Stark shift of dithioformic acid at 150 kV/cm

Treat dithioformic acid (SMILES S=CS), with the dihedral S–C–S–H near 0°, as a rigid rotor with principal axes a, b and c, ignoring nuclear spin and any torsion or inversion (whose tunnelling can average away a component of a real dipole). Its calculated dipole (B3LYP/def2-SVPD) is 1.73 D along the a axis and 0.15 D along the b axis. With no angular momentum about the field, a state is a function of the field's direction n = (x, y, z) in the frame (a, b, c). In GHz, with its rounded rotational constants, a coupling of 0.5034 per D·kV/cm and L = −i n×∇ on the unit sphere,

H = 49.8 L_x² + 3.38 L_y² + 3.16 L_z² − 131x − 11y.

Bound its lowest eigenvalue E, and how well 150 kV/cm orients the dipole. All claims are about this model, not about experiment.

Bounds, including derived ones and any figure marked "at least", are rounded outwards (lower ones down, upper ones up), and the field term's minimum is rounded down. Gaps and percentages come from the printed bounds.

The field term alone gives E ≥ −131.462. To use the kinetic energy, take Barta's bound E ≥ min Hψ/ψ with ψ = exp(k·n). The linear part of this local energy is (6.54k_x − 131)x + (52.96k_y − 11)y, when k_z = 0, and the rest is −49.8(n×k)_x² − 3.38(n×k)_y² − 3.16(n×k)_z². Cancelling the linear part, with k ≈ (20, 0.208, 0), proves E ≥ −1359, worse than before. The better choice k = (4.1, 0.14, 0) has

Hψ/ψ ≈ −104.186x − 3.586y − 0.062x² + 3.628xy − 53.12y² − 57.794z².

Add 57.8(x² + y² + z² − 1), which is zero, and complete the squares:

57.74(x + 0.03141y − 0.9022)² + 4.623(y − 0.03381)² + 0.00612z² − 104.805.

Done in exact fractions, this gives E ≥ −104.81.

From above, k = (4.46, 0.15, 0) has |⟨n⟩| = coth 2|k| − 1/(2|k|) = 0.88795576, with |k| = 4.4625217, and energy (0.88795576/4.4625217)(3.27·4.46² + 26.48·0.15² − 131·4.46 − 11·0.15). Hence E ≤ −103.523.

For a convergent ladder, keep the spherical harmonics up to J, and within the rest replace the field term by its minimum, about −131.462. That lowers H and leaves only shell J + 1 coupled; higher shells lie above 3.16(J + 2)(J + 3) − 131.462. At J = 0 the coupled levels solve E = −131²/[3(−124.9 − E)] − 11²/[3(−78.5 − E)], the rest of shell 1 lies at −78.3, and the bound is the least of all these.

J | lower | Ritz (upper) | gap/|E| | time
0 | −161 | 0 | 155% | 6 ms
1 | −151 | −72 | 76% | 5 ms
2 | −134 | −94 | 39% | 5 ms
3 | −115 | −101 | 14% | 6 ms
4 | −104.6 | −103.1 | 1.4% | 6 ms
5 | −103.607 | −103.508 | 0.096% | 10 ms
6 | −103.5526 | −103.5469 | 0.0055% | 10 ms
7 | −103.55005 | −103.54979 | 0.00025% | 10 ms
8 | −103.54996 | −103.54994 | 1.9×10⁻⁵% | 20 ms

So the exponentials miss E by 1.2% from below and 0.026% from above, and the ladder passes them at J = 4 and J = 6. Second-order perturbation theory, −(131²/6.54 + 11²/52.96)/3 = −875, is too low by at least 770. Harmonic libration about the field, with quanta 28.82 and 31.21, gives half their sum less 131.462, or −101.4, too high by at least 2.1. Taken alone, the dipole along a gives [−103.40, −103.39] and the dipole along b gives [−0.75819, −0.75818]; their sum is too low by at least 0.59.

E is concave in the field, and its slope against the relative field is −√(131² + 11²)⟨cos⟩, for the angle between dipole and field. At 148.5 and 151.5 kV/cm it is at least −102.38463 and −104.71602, against at most −103.54994 midway. So (−102.38463 + 103.54994)/0.01 ≤ √(131² + 11²)⟨cos⟩ ≤ (−103.54994 + 104.71602)/0.01, and for dithioformic acid ⟨cos⟩ lies in [0.88643, 0.88702]. The last Ritz state has ⟨n⟩ = (0.887, 0.029, 0), uncertified, for a dipole along (0.996, 0.084, 0). The next eigenvalue of this H, 6.54 above E without a field, lies in [−49.1054, −49.1042] by the last row's matrices, which is 54.4445 to 54.4458 above it.

Gaps and ratios use the printed bounds unless stated. Intermediate decimals and uncertified values are each rounded from full precision. The comparisons with E use the table's best bounds, which are tighter than the worked exponentials'.